Model of an ion on its third red and first blue sidebands with a Stark term and a Kerr term: which of two sectors lies lower

A doublet (σz = ±1, σ₊ = σ₋† = |↑⟩⟨↓|) couples to an untruncated oscillator a. In units of a's quantum,
H = a†a + 0.1σz − 0.1σz a†a + 0.05a†²a² + 0.15(a³σ₊ + a†³σ₋) + 1.5(a†σ₊ + aσ₋).
E₁ is the lowest energy among the states that H connects to |0,↓⟩ (no quanta), and E₂ the same for |2,↓⟩. Enclose E₂ − E₁.

Bounds are rounded outwards (lower ones down, upper ones up), and pivots are rounded down. Gaps come from the printed numbers.

First sector. a³σ₊ annihilates |0,↓⟩, and a†σ₊ and a†³σ₋ alternately generate |0,↓⟩, |1,↑⟩, |4,↓⟩, |5,↑⟩, |8,↓⟩, …. In this chain d(n) = ⟨n|H|n⟩ and β(n) = ⟨n−1|H|n⟩², counting sites from 0.
|4j,↓⟩: d(2j) = 4j − 0.1 + 0.1(4j) + 0.05(4j)(4j−1) = 0.8j² + 4.2j − 0.1, β(2j) = 0.0225(4j)(4j−1)(4j−2).
|4j+1,↑⟩: d(2j+1) = (4j+1) + 0.1 − 0.1(4j+1) + 0.05(4j+1)(4j) = 0.8j² + 3.8j + 1, β(2j+1) = 2.25(4j+1).
Thus d = −0.1, 1, 4.9, 5.6, 11.5, 11.8, 19.7, 19.6, … and β = 0, 2.25, 0.54, 11.25, 7.56, 20.25, 29.7, 29.25, ….

Second sector. a³σ₊ annihilates |2,↓⟩, and a†σ₊ and a†³σ₋ alternately generate |2,↓⟩, |3,↑⟩, |6,↓⟩, |7,↑⟩, |10,↓⟩, ….
|4j+2,↓⟩: d(2j) = (4j+2) − 0.1 + 0.1(4j+2) + 0.05(4j+2)(4j+1) = 0.8j² + 5j + 2.2, β(2j) = 0.0225(4j+2)(4j+1)(4j).
|4j+3,↑⟩: d(2j+1) = (4j+3) + 0.1 − 0.1(4j+3) + 0.05(4j+3)(4j+2) = 0.8j² + 4.6j + 3.1, β(2j+1) = 2.25(4j+3).
Thus d = 2.2, 3.1, 8, 8.5, 15.4, 15.5, 24.4, 24.1, … and β = 0, 6.75, 2.7, 15.75, 16.2, 24.75, 49.14, 33.75, ….

In the first sector, ψ = (50, −36, 6, −3) has Σψ² = 3841 and Σdψ² = −250 + 1296 + 176.4 + 50.4 = 1272.8, and the links subtract 2(1800√2.25 + 216√0.54 + 18√11.25) ≥ 5838.2, so ⟨H⟩ ≤ (1272.8 − 5838.2)/3841 ≤ −1.188. For any weight q > 0, a link can lower the energy by at most qψ(n)² + (β/q)ψ(n−1)², by a completed square. So H ≥ diag R, with R(n) = d(n) − q(n) − β(n+1)/q(n+1) and q(0) = 0. In the second sector, q(2j) = 0.05(4j+2)(4j+1) and q(2j+1) = 0.625(4j+3) give, for n ≥ 1,
R(2j) = 0.8j² + 5j + 2.2 − 0.05(4j+2)(4j+1) − 3.6 = 4.4j − 1.5,
R(2j+1) = 0.8j² + 4.6j + 3.1 − 0.625(4j+3) − 0.45(4j+4) = 0.8j² + 0.3j − 0.575.
Beyond site 4, R(n) ≥ R(5) = 3.225 ≥ x = −0.183, so there the pivots of H − x, eliminated inwards by p(n) = d(n) − x − β(n+1)/p(n+1), are at least q(n). From q(5) = 6.875, rounding down:
p(4): 15.583 − 24.75/6.875 → 11.983
p(3): 8.683 − 16.2/11.983 → 7.331
p(2): 8.183 − 15.75/7.331 → 6.034
p(1): 3.283 − 2.7/6.034 → 2.835
p(0): 2.383 − 6.75/2.835 → 0.002
All are positive, so E₂ ≥ −0.183 > −1.188 ≥ E₁.

Conversely, for E₂, ψ = (50, −46, 12, −6, 2) has Σψ² = 4800 and Σdψ² = 5500 + 6559.6 + 1152 + 306 + 61.6 = 13579.2, and the links subtract 2(2300√6.75 + 552√2.7 + 72√15.75 + 12√16.2) ≥ 14433.2, so ⟨H⟩ ≤ (13579.2 − 14433.2)/4800 ≤ −0.177. For E₁, q(2j) = 0.05(4j)(4j−1) and q(2j+1) = 0.75(4j+1) give
R(2j) = 0.8j² + 4.2j − 0.1 − 0.05(4j)(4j−1) − 3 = 4.4j − 3.1,
R(2j+1) = 0.8j² + 3.8j + 1 − 0.75(4j+1) − 0.45(4j+2) = 0.8j² − j − 0.65.
Beyond site 3, R(n) ≥ R(5) = 0.55 ≥ x = −1.203, and from q(4) = 2.8:
p(3): 6.803 − 7.56/2.8 → 4.103
p(2): 6.103 − 11.25/4.103 → 3.361
p(1): 2.203 − 0.54/3.361 → 2.042
p(0): 1.103 − 2.25/2.042 → 0.001
Hence 1.005 ≤ E₂ − E₁ ≤ −0.177 + 1.203 = 1.026.

With more digits, and the two gaps' sum relative to the splitting of about 1.01:
last site kept | E₁ | E₂ | both gaps/splitting | decided | time
1 | [−1.51, −1.14] | [−0.89, 0.02] | 1.3 | yes | 10 ms
2 | [−1.207, −1.177] | [−0.25, −0.12] | 0.16 | yes | 9 ms
3 | [−1.203, −1.188] | [−0.218, −0.171] | 0.061 | yes | 10 ms
4 | [−1.19077, −1.19019] | [−0.1817, −0.1788] | 0.0034 | yes | 8 ms
6 | [−1.1904902, −1.1904829] | [−0.180097, −0.180061] | 4.3e-5 | yes | 9 ms
So 1.010385 ≤ E₂ − E₁ ≤ 1.010430 from the last row, against 2.3 without the coupling. The last row's upper states have ⟨a†a⟩ ≈ 0.399 and ⟨σz⟩ ≈ −0.312, against ⟨a†a⟩ ≈ 2.62 and ⟨σz⟩ ≈ −0.107 (uncertified).

With the couplings scaled by λ:
λ | E₂ − E₁
0.25 | [2.06, 2.07]
0.5 | [1.72, 1.73]
0.75 | [1.37, 1.38]
1 | [1.01, 1.02]
1.25 | [0.624, 0.625]
1.5 | [0.213, 0.214]
2 | [−0.0218, −0.0217]
Both levels are continuous in λ, so they cross between λ = 1.5 and 2.